The lowest P° level of three bosons on a centre of charge 11, by a homotopy in the repulsion

Three identical spinless bosons of unit mass and charge −1 move around a fixed charge Z = 11. In the continuum and in atomic units, H = Σᵢ(pᵢ²/2 − 11/rᵢ) + Σᵢ<ⱼ 1/rᵢⱼ. The sector P° has L = 1 and odd parity, with multiplets at E₁ ≤ E₂ ≤ …. Enclose E₁, starting from the fact that E₄ and the levels below it are at least what they would be without repulsion.

Bounds on energies are rounded outwards (lower ones down, upper ones up), with the limit on Z rounded down. Gaps and distances come from the printed numbers.

In lengths 1/Z, H/Z² = H₀ + λV, where H₀ is hydrogenic, V is the repulsion and λ = 1/Z. As V ≥ 0, each level eₖ(λ) rises with λ, so a lower bound proved at one λ holds at all larger ones. Near λ = 0:
k | configuration | eₖ(0) | slope
1 | 1s²2p | −9/8 ≥ −1.12500 | 1.1447
2 | 1s²3p | −19/18 ≥ −1.05556 | 0.8517
3 | 1s²4p | −33/32 ≥ −1.03125 | 0.7517
4 | 1s²5p | −51/50 ≥ −1.02000 | 0.7058

Temple's inequality needs a lower bound on e₂ above the trial energy. To first order, e₁ passes e₂(0) at Z = 1.1447/0.06944 = 16.5. So we start higher, from ρ = e₄(0), and raise λ, if there's room, until the level beneath has nearly reached ρ. The Lehmann–Goerisch method, in ball arithmetic, then bounds all levels under ρ from below, and the best bound so far on the top one is the next ρ. The trial functions are sums of Gaussians exp(−Σ aᵢⱼ rᵢ·rⱼ) times one component of a vector u, with u linear in the rᵢ, projected on P°.

1. λ = 0.0144, with ρ = −1.02000 ≤ e₄. First order would put e₃ at −1.0204. With 320 Gaussians (96 s) the Ritz values are −1.10867, −1.04337 and −1.02048, and the lower bounds −1.10868, −1.04338 and −1.02088. The top Ritz value is 0.00048 below ρ, and the new bound on e₃ is 0.00040 below that.
2. λ = 0.041, with ρ = −1.02088 ≤ e₃. First order would put e₂ at −1.0206. With 280 Gaussians (60 s) the Ritz values are −1.07933 and −1.02130, and the lower bounds −1.07934 and −1.02218. The top Ritz value is 0.00042 below ρ, and the new bound on e₂ is 0.00088 below that.

So E₂ ≥ −1.02218Z² for every Z ≤ 24.3. The chain has kept 94% of the distance from e₂(0) to e₄(0). With this ρ, one vector of 240 Gaussians, reoptimized for each Z, gives the following, where gaps are relative to the upper bound's rise above e₁(0).
Z | e₁ ≤ | distance below ρ | e₁ ≥ | gap
10 | −1.018000 | −0.004180 | no bound | –
11 | −1.027120 | 0.004940 | −1.027147 | 0.028%
12 | −1.034811 | 0.012631 | −1.034822 | 0.012%
14 | −1.047065 | 0.024885 | −1.047071 | 0.0077%

For Z = 11, multiplying by 121 gives −124.28479 ≤ E₁ ≤ −124.28152 and E₂ − E₁ ≥ 0.59. The bare e₂(0) would have been 0.028 too low. No such chain can start above H₀'s continuum, which is no higher than −1 in this sector. To first order e₁ gets there at Z = 9.2.